The form factor and kinetic energy of a quark pair in the Cornell potential, for l = 2

One particle moves in the 3D continuum with H = −½∇² + V, where V = −1/(2r) + r. Its lowest state with angular momentum l = 2 is ψ, with energy E₀. Enclose the form factor F = ⟨sin(qr)/(qr)⟩ at q = 1/2 and the kinetic energy ⟨T⟩, using trial functions that are r² exp(−κr) times a polynomial of n terms. Bounds are rounded outwards. Widths are taken from the printed bounds; other table entries, intermediate steps and diagnostics use unrounded values.

The bound τ is rounded up, except where it multiplies another number. The table's energies E and the margin after “within” are rounded up too.

As r is convex in 1/r, it lies above its tangent at r = 5/2, 5 − 25/(4r). So V ≥ 5 − 27/(4r), and the second l = 2 level is at least β = 5 − (27/4)²/32 = 1831/512 ≈ 3.576.

Take the radial trial function φ = g = r² exp(−3r/2). Averages over the density g²r² are [rᵏ] = (k + 6)!/(720×3ᵏ). Hφ = hg, with h = 4/r − 9/8 + r. So E = [h] = 2 − 9/8 + 7/3 = 77/24 ≈ 3.2083, and [h²] = 24/5 − 9/2 + 593/64 − 21/4 + 56/9 = 30349/2880 ≈ 10.5378, which before rounding leaves the variance σ² ≈ 0.24444. By Temple and Eckart, φ's angle to ψ has tan θ ≤ τ = σ/(β − E) = 0.49441/0.36784 ≈ 1.35.

Expanding ⟨ψ|A|φ⟩ about either state shows that their means differ by at most τ(Δ + Δ_ψ), where Δ and Δ_ψ are the standard deviations of A in φ and ψ. For A = sin(r/2)/(r/2), φ has ⟨A⟩ ≈ 0.7705 and ⟨A²⟩ = 77187/125000, so Δ = 0.1543. The gap limits ψ's spread: Aψ's excited part has the energy ½⟨A′²⟩, so Δ_ψ² ≤ ⟨A′²⟩/(2(β − E)) ≤ 0.2915², as |A′| ≤ 1/4. So ⟨A⟩ ≤ 0.7705 + 1.344×(0.1543 + 0.2915) ≈ 1.370, and likewise ⟨A⟩ ≥ 0.171. Trivially, also ⟨A⟩ ≤ 1.

Take A = T. For l = 2, the kinetic energy T obeys T/2 − 1/(2r) ≥ −1/36, so T ≤ 2(H + 1/36). The error δ = φ − ψ cos θ has ‖δ‖² ≤ τ²/(1 + τ²) = 0.644 and, by Temple, ⟨δ|H − E₀|δ⟩ = E − E₀ ≤ σ²/(β − E) = 0.665. So ⟨δ|T|δ⟩ ≤ 2(0.665 + 0.644×3.236) ≈ 5.50. In φ, ⟨A⟩ = 9/8 = 1.125, and since √⟨A⟩ is a norm, cos θ √⟨A⟩ in ψ is within 2.35 of 1.061. That gives [0.0, 32.6].

Each row takes the round κ with the least τ, in a range set by a numerical estimate of ⟨r⟩, with round coefficients up to n = 2 and Ritz vectors beyond, all evaluated in exact rationals. The times leave out the search:
n | κ | ms | E | σ | τ | F in φ | in ψ | ⟨T⟩ in φ | in ψ
1 | 3/2 | 0.4 | 3.20834 | 0.494 | 1.35 | 0.7705 | [0.17, 1.00] | 1.125 | [0.0, 32.6]
2 | 2 | 0.6 | 3.14357 | 0.220 | 0.510 | 0.7920 | [0.590, 0.994] | 1.171 | [0.00, 6.79]
3 | 5/2 | 1 | 3.12604 | 0.110 | 0.246 | 0.8008 | [0.708, 0.894] | 1.195 | [0.20, 3.20]
4 | 2 | 2 | 3.12451 | 0.0881 | 0.195 | 0.8027 | [0.730, 0.875] | 1.202 | [0.33, 2.70]
6 | 7/2 | 3 | 3.12269 | 0.0137 | 0.0303 | 0.8046 | [0.793, 0.816] | 1.210 | [1.03, 1.40]
8 | 10/3 | 3 | 3.12265 | 0.00247 | 0.00545 | 0.8047 | [0.8027, 0.8068] | 1.210 | [1.178, 1.243]
12 | 10/3 | 8 | 3.12264 | 2.73×10⁻⁵ | 6.03×10⁻⁵ | 0.804727 | [0.804704, 0.804750] | 1.21036 | [1.21000, 1.21072]

The last intervals are 0.0057% and 0.059% of their middles wide. Finite differences (uncertified) give F = 0.8047 and ⟨T⟩ = 1.210, and the rest of the spectrum from 4.26, so β keeps 40% of the gap. The worked φ's true tan θ is 0.21, against 1.4. For F, the true Δ_ψ is 0.105, against the last row's bound of 0.263.